A three-state model of the dipole moment μ_y of imidazo[1,2-a]pyridine, bounded by hand

Imidazo[1,2-a]pyridine, C₇H₆N₂, has the SMILES c1ccn2ccnc2c1, whose order numbers its heavy atoms. It is held planar, with these (y, z) in Å: C1 (−0.91, −1.91), C2 (0.52, −1.95), C3 (1.24, −0.79), N4 (0.58, 0.42), C5 (1.05, 1.72), C6 (−0.08, 2.51), N7 (−1.23, 1.77), C8 (−0.83, 0.50), C9 (−1.57, −0.70). Hydrogens lie on the outer bisectors, with C–H = 1.09 Å. Take the Coulomb Hamiltonian Ĥ of 10 π electrons (52 more are frozen) in 8 orbitals: π₁² π₂² π₃² π₄² π₅² of Hartree–Fock (RHF) in 6-31G, and the lowest 3 of the 4 virtual π combinations closest to the STO-3G space. A is the dipole moment μ_y, Σqy over all charges q, about the centre of nuclear charge (in D).

Keep only the RHF determinant Φ and the normalized parts π₄ π₅ → π₆ π₇ of ĤΦ and π₄ → π₆ of AΦ. In that order, rounding defines a finite model. With rows separated by semicolons, the energy above Φ's, in 0.01 Eh, is
H = [0, 7, 0; 7, 71, 5; 0, 5, 34],
and A = 3.185 + 0.1B, with
B = [0, 0, 38; 0, 8, 30; 38, 30, 18].
Enclose ⟨B⟩ in the lowest eigenvector ψ of H, whose eigenvalue is E₀. Bounds are rounded outwards.

The bounds on s² and 2sΔ, and the second proof's energy U, are rounded up before they are used. Widths and the percentage come from the printed numbers.

Without its first row and column, H has Gershgorin discs that start at 71 − 5 = 66 and 34 − 5 = 29. By interlacing, its second eigenvalue is at least β = 29. The discs of B give −50 ≤ B ≤ 86. A trial vector with mean energy U and variance σ² is within an angle of ψ whose sine s obeys s² ≤ σ²/(σ² + (β − U)²). If B has mean b and variance Δ² in it, splitting ψ along and across it gives b − 2sΔ − s²(b + 50) ≤ ⟨B⟩ ≤ b + 2sΔ + s²(86 − b).

Φ itself has U = b = 0, σ² = 7² = 49 and Δ² = 38² = 1444. So s² ≤ 49/(49 + 29²) ≈ 0.0551, 2sΔ ≤ 17.9, and ⟨B⟩ lies in [−21, 23].

First-order perturbation theory gives (1, −7/71, 0/34), and 20 times that rounds to v = (20, −2, 0). Then v·v = 404, Hv = (−14, −2, −10) and Bv = (0, −16, 700), so U = −276/404 ≈ −0.683168, σ² = 300/404 − U² ≈ 0.27586, b = 32/404 ≈ 0.079 and Δ² = 490256/404 − b² ≈ 1213. So s² ≤ 0.27586/(0.27586 + 29.683²) ≈ 0.000313, 2sΔ ≤ 1.24, and ⟨B⟩ lies in [−1.2, 1.4].

Correcting each entry but the first by its residual over H_ii − U gives (20, −2 + 3.4/71.7, 10/34.7), and 5 times that rounds to v = (100, −10, 1). Then v·v = 10101, Hv = (−70, −5, −16) and Bv = (38, −50, 3518), so U = −6966/10101 ≈ −0.6896347, σ² = 5181/10101 − U² ≈ 0.037324, b = 7818/10101 ≈ 0.774 and Δ² = 12380268/10101 − b² ≈ 1225. So s² ≤ 0.037324/(0.037324 + 29.69²) ≈ 4.24×10⁻⁵, 2sΔ ≤ 0.456, and ⟨B⟩ lies in [0.31, 1.24].

Correcting each entry but the first by its residual over H_ii − U gives (100, −10 + 11.9/71.7, 1 + 15.3/34.7), and 5 times that rounds to v = (500, −49, 7). Then v·v = 252450, Hv = (−343, 56, −7) and Bv = (266, −182, 17656), so U = −174293/252450 ≈ −0.69040602, σ² = 120834/252450 − U² ≈ 0.0019848, b = 265510/252450 ≈ 1.052 and Δ² = 311838216/252450 − b² ≈ 1234. So s² ≤ 0.0019848/(0.0019848 + 29.69²) ≈ 2.26×10⁻⁶, 2sΔ ≤ 0.106, and ⟨B⟩ lies in [0.94, 1.16].

A second proof needs no gap. If H + λB − L is positive, its mean in ψ gives λ⟨B⟩ ≥ L − E₀ ≥ L − U, with U = −0.6904 from the last v. Each L is just under the lowest eigenvalue of H + λB, found numerically, at the best of 12 round λ of each sign. For λ = 0.001 and L = −0.68941 that matrix is [0.68941, 7, 0.038; 7, 71.69741, 5.03; 0.038, 5.03, 34.70741]. Eliminating from the last row up, exactly but shown rounded, leaves [0.689368, 6.994493; 6.994493, 70.968433], and finally 0.689368 − 6.994493²/70.968433 ≈ 7×10⁻⁶. All pivots are positive, so ⟨B⟩ ≥ (−0.68941 + 0.6904)/0.001 = 0.99.

For λ = −0.001 and L = −0.69155 that matrix is [0.69155, 7, −0.038; 7, 71.68355, 4.97; −0.038, 4.97, 34.67355]. Eliminating from the last row up, exactly but shown rounded, leaves [0.691508, 7.005447; 7.005447, 70.971165], and finally 0.691508 − 7.005447²/70.971165 ≈ 1×10⁻⁵. All pivots are positive, so ⟨B⟩ ≤ (−0.69155 + 0.6904)/(−0.001) = 1.15.

The second proof's interval is 1.4 times narrower than the first proof's best. Together they put ⟨B⟩ in [0.99, 1.15], and this model's ⟨A⟩ in [3.284, 3.3] D. Diagonalization (uncertified) gives E₀ = −0.69043, a second eigenvalue of 33.4 against β = 29, and ⟨B⟩ = 1.067, of whose size the width is 15%. With all ¹A′ states of these orbitals, ⟨A⟩ would be 3.14; the bounds cover neither the truncation nor the rounding.